Bosons with attraction between neighbours on the plaquette square lattice at filling 1

Each site of the infinite plaquette square lattice (disjoint 2×2 plaquettes, joined by link bonds) holds any number of bosons, n = b†b. A site has 2 plaquette bonds and 2 link bonds.
H = −Σ_plaquette K_ij − ¼ Σ_link K_ij − ½ Σ_plaquette n_i n_j − (1/8) Σ_link n_i n_j + Σ u_i, with K_ij = b_i†b_j + h.c. and u = (5/2)n(n − 1).
Bound e, the lowest energy per site at mean density ⟨n⟩ = 1.

Bounds and percentage ranges are rounded outwards (lower ends down, upper ends up). Gaps and other percentages come from the printed numbers.

Anderson's bound writes H as a sum of overlapping cluster Hamiltonians h, each at least its lowest level. Single bonds need no chemical potential here. Each h conserves N = Σ n, so small N can be diagonalized (levels at or near the minimum are rounded down, to certified floors). For the tail of large N, h is bounded by a sum of one-site floors, since ±K_ij ≤ n_i + n_j, and 2n_i n_j ≤ n_i² + n_j².
A plaquette bond has h = −K₁₂ − ½n₁n₂ + 0.4(u₁ + u₂). On |1, 1⟩, |2, 0⟩ (symmetrized) it is [−1/2, −2; −2, 2]. For N = 0…4 the lowest levels are 0, −1, −1.6085, −1.405, −0.541. For whole n the floor is 0.75n² − 2n ≥ 2n − 5.25 on each end, so h ≥ 2N − 10.5, which is at least −0.5 from N = 5 on.
A link bond has 1/4 times the h of a plaquette bond.
So e ≥ −1.6085 − 0.4022 ≥ −2.011.

For the star of bonds around a site, let h be 0.58u + 0.01n at the centre, plus the mean of 0.36u + 0.32n − K − 0.5n n_centre over its 2 plaquette neighbours, plus the mean of 0.06u + 0.18n − 0.25K − 0.125n n_centre over its 2 link neighbours. For N = 0…8 the lowest levels are 0, −0.65, −1.007, −1.176, −1.234, −1.2347, −1.172, −1.051, −0.873, and none is below −0.638 from there to N = 14. For whole n the floor is 1.1375n² − 2.69n ≥ 0.3n − 1.8525 on the centre, 0.325n² − 0.79n ≥ 0.3n − 0.88 on each of 2 tips and 0.04375n² − 0.11n ≥ 0.3n − 0.95625 on each of 2 tips, so h ≥ 0.3N − 5.525, which is at least −1.025 from N = 15 on. The stars add up to H with u replaced by u + 0.51n, so e ≥ −0.51 − 1.2347 ≥ −1.745.

Trial states bound e from above. The best Gutzwiller product of one-site states that was found has probabilities P(0), P(1), … ≈ 0.197, 0.618, 0.174, 0.011, <0.001, … with |⟨b⟩| = 0.89. From its unrounded amplitudes, on-site energy 1.046, neighbours' interaction −0.625 and hopping −1.99 give e ≤ −1.569. Products of clusters of 2 sites, holding 1/2 of the plaquette bonds, give −1.591. Those of 4 sites, holding all the plaquette bonds, give −1.632.

In the table, a cluster's bonds first have equal weights within a class, each with its share of its ends. Then each u, n, K_ij and n_i n_j gets its own weight. The chemical potential is optimized for every entry. Sectors up to the listed N are certified one by one, on symmetric states, which hold the lowest level by Perron–Frobenius. An asterisk means that the tail's floor is reached, so a higher N could do better. Gaps from the reweighted bounds to −1.632 are relative to T = 1.99, the size of the hopping energy in the cluster product.
clusters | sites | N ≤ | states in the largest sector | e ≥ (equal) | e ≥ (reweighted) | gap | seconds
bonds | 2, 2 | 24 | 13 | −2.011 | −2.011 | 19% | 0.1
4-rings | 4, 4, 4 | 10 | 76 | −1.801 | −1.788 | 7.8% | 0.2
stars | 5 | 13 | 756 | −1.753 | −1.745* | 5.7% | 0.4
two 4-rings on one bond | 6, 6 | 23 | 49140 | −1.752 | −1.716* | 4.2% | 67

For the two 4-rings on one bond, leaving the weights of n, of u or of the bonds unoptimized gives −1.717, −1.736 or −1.750. With all weights free, also making equivalent sites agree on every P(n) up to n = 4 is inconclusive, as that search ended with a weaker bound. Thus −1.716 ≤ e ≤ −1.632, and the Gutzwiller bound is too high by 3.1% to 7.4% of T.

With the hopping scaled by s, using reweighted stars:
s | e ≥ | Gutzwiller e ≤ | its largest |⟨b⟩|
1/4 | −0.684 (limited by the tail) | −0.625 | 0
1/2 | −0.896 | −0.728 | 0.67
3/4 | −1.271 | −1.099 | 0.83
5/4 | −2.270 | −2.085 | 0.92
3/2 | −2.822 | −2.628 | 0.94
2 | −3.971 | −3.759 | 0.96
As e is concave in s, the true hopping energy at s = 1 is at least (−3.971 + 1.632)/1 = −2.339 and at most (−1.632 + 0.896)/0.5 = −1.472.